How a potential on N1 polarizes the rest of 1,3-azaborine

1,3-Azaborine, C₄H₆BN, is the planar ring NH–CH–BH–CH–CH–CH, numbered 1 to 6 in that order. The ring atoms lie on a circle in the yz plane, with z pointing from its centre to N1 and numbers increasing from +z towards +y, and outside bonds are radial. It has N1–C2 = 1.35, C2–B3 = 1.51, B3–C4 = 1.52, C4–C5 = 1.40, C5–C6 = 1.40, C6–N1 = 1.35, N–H = 1.01, C–H = 1.09 and B–H = 1.19 Å. Ĥ is the Coulomb Hamiltonian of 6 π electrons (36 more are frozen) in 6 orbitals: π₁² π₂² π₃² of Hartree–Fock (RHF) in cc-pVDZ, and the 3 virtual π combinations closest to the STO-3G space. Its rounded integrals define a finite-basis problem, not the continuum one. Energies are in Eh, with totals counted from E(RHF) = −234.091 Eh. The Fock levels are π₁ −0.574 (58% on N1), π₂ −0.376 (45% on C5), π₃ −0.274 (30% on C2), π₄ 0.186 (28% each on C2 and C4), π₅ 0.270 (34% on C5) and π₆ 0.463 (37% on B3). Percentages are uncertified weights of orbitals on atoms and, below, of vectors in excitations i → a of the RHF determinant (only the largest are listed).

ψ is the lowest of 175 ¹A′ states (in Cs), with energy E₀. Let O_b be the number of π electrons on atom b, in Löwdin-orthogonalized projections of the valence STO-3G functions. Adding −εO_a to Ĥ, where a is N1, changes ⟨O_b⟩ by εR_b to first order. Bound R_b, first when b is C5. Bounds are rounded outwards. Widths are taken from the printed bounds; other table entries, intermediate steps and diagnostics use unrounded values.

As an exception, the self-response's ratio to the uncoupled one comes from the printed numbers. Its range is rounded outwards.

R_b = 2⟨f|K⁻¹|g⟩, where K = Ĥ − E₀, and f and g are the parts of O_aψ and O_bψ orthogonal to ψ. An untimed diagonalization, then verified, supplies ψ and the gap in K ⪰ Δ for each symmetry in which f has a part:
symmetry | states | lowest state | Δ | f consists of | ‖f‖ | ‖g‖ | ⟨f, g⟩
¹A′ | 174 | 44% π₃ → π₄ | 0.258 | 61% π₁ → π₄ and 14% π₂ → π₄ | 0.5782 | 0.6184 | −0.0011

For any x and y, with residuals r = f − Kx and s = g − Ky, J = ⟨f, y⟩ + ⟨x, s⟩ is off by ⟨r|K⁻¹|s⟩. As ‖2K⁻¹ − 1/Δ‖ ≤ 1/Δ, R_b lies in 2J + (⟨r, s⟩ ± ‖r‖‖s‖)/Δ (Barnsley–Robinson). With x = y = 0 this is (−0.001057 ± 0.5782×0.6184)/0.258 ≈ [−1.40, 1.39]. Taking x = f/ω, with f's mean excitation energy ω = 0.514, and y likewise, gives 0.0081 + (0.005566 ± 0.1639×0.1400)/0.258 ≈ [−0.06, 0.12]. Later rows make J stationary in larger spaces: the span of O_cψ over all atoms c, or excitations of the determinant. Widths are relative to the uncertified R_b = 0.0323.
x and y | dimension | ms | 2J | centre shift | ± | R_b | relative width | R_a
x = y = 0 | 0 | 0.6 | 0 | −0.004 | 1.386 | [−1.40, 1.39] | 8640% | [0.00, 2.60]
x ∝ f, y ∝ g | 1 | 0.8 | 0.008 | 0.022 | 0.089 | [−0.06, 0.12] | 557% | [1.30, 1.51]
span of all O_cψ | 5 | 1 | 0.007 | 0.025 | 0.082 | [−0.06, 0.12] | 557% | [1.31, 1.51]
singles | 9 | 1 | 0.054 | −0.049 | 0.499 | [−0.50, 0.51] | 3130% | [1.07, 2.12]
up to doubles | 54 | 1 | 0.038 | −0.009 | 0.284 | [−0.26, 0.32] | 1800% | [1.28, 1.81]
up to triples | 119 | 1 | 0.0335 | −0.0044 | 0.0257 | [0.003, 0.055] | 161% | [1.383, 1.469]
up to quadruples | 164 | 2 | 0.03235 | −0.00012 | 0.00258 | [0.0296, 0.0349] | 16% | [1.3962, 1.4014]
up to quintuples | 173 | 2 | 0.032331 | 0.0000013 | 0.0000013 | [0.032330, 0.032334] | 0.012% | [1.39674, 1.39733]

2J is no bound off the diagonal: it is too high in the row 'singles' and too low in 'x ∝ f, y ∝ g'. The 5 vectors made from the correlated ψ give an interval 3.2 times narrower than the 54 excitations of the determinant.

For all atoms, beside the uncertified sum over uncoupled RHF orbitals:
b | bonds from N1 | ⟨f, g⟩ | uncoupled | x ∝ f, y ∝ g | span of all O_cψ | up to quintuples | first of all the trial spaces to fix the sign
N1 | 0 | 0.3343 | 1.084 | [1.30, 1.51] | [1.31, 1.51] | [1.39674, 1.39733] | x ∝ f, y ∝ g
C2 | 1 | −0.1628 | −0.451 | [−0.81, −0.53] | [−0.78, −0.52] | [−0.651903, −0.651855] | x ∝ f, y ∝ g
C6 | 1 | −0.1452 | −0.410 | [−0.68, −0.44] | [−0.66, −0.44] | [−0.54027, −0.54003] | x ∝ f, y ∝ g
B3 | 2 | −0.0031 | 0.015 | [−0.14, 0.11] | [−0.13, 0.09] | [−0.01903, −0.01837] | up to quadruples
C5 | 2 | −0.0011 | −0.024 | [−0.06, 0.12] | [−0.06, 0.12] | [0.032330, 0.032334] | up to triples
C4 | 3 | −0.0222 | −0.213 | [−0.33, −0.09] | [−0.33, −0.11] | [−0.21874, −0.21852] | x ∝ f, y ∝ g

Alternation of the sign with the number of bonds provably fails at B3. The uncoupled estimate has the wrong sign at B3 and C5. By the best bounds on R_a, the self-response is 1.28 to 1.29 times the uncoupled one.